Error bounds on the dipole moment μ_y of 3-methylindole

3-Methylindole, C₉H₉N, has the SMILES Cc1c[nH]c2ccccc12, whose order numbers its heavy atoms. Its heavy atoms are held planar, with these (x, y, z) in Å and their images under x → −x: C1 (0, −1.27, −2.45), C2 (0, −0.14, −1.47), C3 (0, 1.20, −1.75), N4 (0, 1.94, −0.58), C5 (0, 1.07, 0.50), C6 (0, 1.32, 1.87), C7 (0, 0.22, 2.73), C8 (0, −1.09, 2.23), C9 (0, −1.34, 0.86), C10 (0, −0.25, −0.03), H on C1 (0.88, −1.92, −2.33), H on C1 (0, −0.90, −3.49). The other hydrogens lie on the outer bisectors, with C–H = 1.09 Å and N–H = 1.01 Å. π means odd in x. Ĥ is the Coulomb Hamiltonian of 8 of its 12 valence π electrons (62 electrons in all are frozen) in 8 orbitals: π₃² π₄² π₅² π₆² of Hartree–Fock (RHF) in 6-31G, and the lowest 4 of the 5 virtual π combinations closest to the STO-3G space. Its rounded integrals define a finite-basis problem, not the continuum one. Energies are in mEh, with totals counted from E(RHF) = −400.356 Eh. The Fock levels are π₃ −460 (22% on C8), π₄ −370, π₅ −298 (28% on C8), π₆ −273 (22% on C2), π₇ 210 (23% on C9), π₈ 261 (31% each on C5 and C8), π₉ 334 (31% on C2) and π₁₀ 477 (20% on C10). Percentages are uncertified weights of orbitals on atoms and, below, of vectors in excitations i → a of the RHF determinant (only the largest are listed).

ψ is the lowest of 1764 ¹A′ states (in Cs), and A is the dipole moment μ_y, Σqy over all charges q, about the centre of nuclear charge (in D). Operators are projected on these states. Enclose ⟨A⟩ in ψ from the means E, a and standard deviations σ, Δ of Ĥ, A in trial states φ: configuration interaction truncated by excitation rank. A sharp floor under the second level may be used. Bounds are rounded outwards. Widths are taken from the printed bounds; other table entries, intermediate steps and diagnostics use unrounded values.

As an exception, ratios quoted in the text come from the printed numbers. Bounds on sin θ and the margin after ± are rounded up, and the worst-case cos θ down.

The one-electron matrix of A has the rounded eigenvalues −6.71, −5.51, −4.69, −0.62, 0.85, 2.28, 5.88, 6.96, and the frozen electrons add 4.26. Filling the unrounded ones from either end with 4 pairs gives A₋ = −30.9 ≤ A ≤ A₊ = 36.2. Shell by shell, RHF gives 4.2571 (frozen electrons) − 2×0.0568 (π₃) − 2×0.1482 (π₄) − 2×0.3380 (π₅) − 2×0.8041 (π₆) ≈ 1.563. The determinant's Δ² = 2×3.65² (π₆ → π₇) + 2×3.02² (π₅ → π₈) + 2×2.59² (π₄ → π₉) + 2×1.31² (π₆ → π₉) + 2×1.24² (π₄ → π₈) + 2×1.08² (π₅ → π₇) + … ≈ 8.42², and its σ² = 245² is 9.1% π₅ π₆ → π₇ π₈, 8.3% π₄ π₆ → π₇ π₉ and 7.6% π₅² → π₈². The second ¹A′ level (44% π₅ → π₇), rounded down, is β = 161. A verified Cholesky factorization of Ĥ − β plus a rank-one term proves that only ψ lies below it (this step needs the whole matrix, and is not timed below).

Write ψ = φ cos θ + χ sin θ, with χ ⊥ φ. Any admixture of levels above β adds to the spread of φ's energy, so (Temple, Eckart) tan θ ≤ σ/(β − E), which for CISD is 86.62/(161 + 71.2): at worst, sin θ = 0.3496 and cos θ = 0.9368. If B ⪰ 0 has mean b in φ, Cauchy–Schwarz gives ⟨B⟩ ≥ ⟨ψ|B|φ⟩²/b ≥ (b cos θ − Δ sin θ)²/b for a positive bracket (Weinhold). Here a = 1.48 and Δ = 7.081. For B = A + 30.9 the bracket is 32.38×0.9368 − 7.081×0.3496 = 27.86, so ⟨A⟩ ≥ −30.9 + 27.86²/32.38 ≈ −7.0. For B = 36.2 − A the bracket is 34.72×0.9368 − 7.081×0.3496 = 30.05, so ⟨A⟩ ≤ 36.2 − 30.05²/34.72 ≈ 10.2. Without Δ, the bound a ± (A₊ − A₋) sin θ = 1.48 ± 23.5 is 2.7 times as wide.

The same steps for each trial state, with the milliseconds taken to find it, give:
φ | dimension | ms | E | σ | a | Δ | sin θ ≤ | lower | upper
RHF | 1 | <0.1 | 0.0 | 245 | 1.56 | 8.42 | 0.836 | −27.4 | 32.1
CISD | 153 | 1 | −71.2 | 86.6 | 1.48 | 7.08 | 0.350 | −7.0 | 10.2
CISDT | 569 | 16 | −72.3 | 79.4 | 1.45 | 7.01 | 0.323 | −6.1 | 9.2
CISDTQ | 1195 | 160 | −76.6 | 16.6 | 1.43 | 6.85 | 0.0697 | 0.3 | 2.6
CISDTQ5 | 1611 | 370 | −76.6 | 13.7 | 1.43 | 6.84 | 0.0575 | 0.5 | 2.4
CISDTQ56 | 1747 | 470 | −76.7 | 1.25 | 1.43 | 6.84 | 0.00525 | 1.35 | 1.50

The RHF value, 1.563, is first excluded by CISDTQ56, and that proves that correlation in this space lowers ⟨A⟩ by 0.06 to 0.22 D. ⟨A⟩ is positive, as CISDTQ is the first to prove. The width at CISDTQ56 is 109% of 0.137, the distance from RHF's 1.563 to the uncertified true 1.426.

Diagonalization (uncertified) gives E₀ = −76.70 and ⟨A⟩ = 1.426, and locates the slack. For some of the trial states, the table compares the bound on sin θ that an exact E₀ would allow with the true value, and then shows what the error χ is made of and how much it changes ⟨A⟩:
φ | E − E₀ | Eckart's √((E − E₀)/(β − E₀)) | true sin θ | χ | unsigned cosine of χ and (A − a)φ | linear term, sin 2θ ⟨χ, Aφ⟩ | ⟨A⟩ − a
CISD | 5.5 | 0.16 | 0.069 | 66% quadruples | 0.056 | −0.055 | −0.054
CISDT | 4.4 | 0.14 | 0.060 | 88% quadruples | 0.023 | −0.019 | −0.020
CISDTQ | 0.13 | 0.024 | 0.0079 | 58% 6-fold excitations | 0.026 | −0.0028 | −0.0027
CISDTQ5 | 0.082 | 0.019 | 0.0061 | 96% 6-fold excitations | 0.0035 | −0.00029 | −0.00028
CISDTQ56 | 0.00048 | 0.0015 | 0.00039 | 79% 8-fold excitations | 0.0039 | −2.0×10⁻⁵ | −1.9×10⁻⁵

At CISDT, the bound on sin θ is 5.4 times the truth: it allows for an error only 238 above E₀, while the root-mean-square excitation is 1330. For CISDT, (A − a)φ is 88% singles and χ mainly quadruples, and taking the two as parallel overstates the linear term 43-fold.

With CISDTQ56's sin θ ≤ 0.00525, other observables are bounded too:
observable | range | RHF | a | Δ | lower | upper
spatial extent, Σr² over the 8 active electrons, about the centre of nuclear charge (in a₀²) | [87.6, 180.7] | 141.08 | 140.71 | 10.8 | 140.59 | 140.83
number of promoted electrons, the total occupation of the orbitals that RHF leaves empty | [0, 8] | 0 | 0.211 | 0.638 | 0.204 | 0.219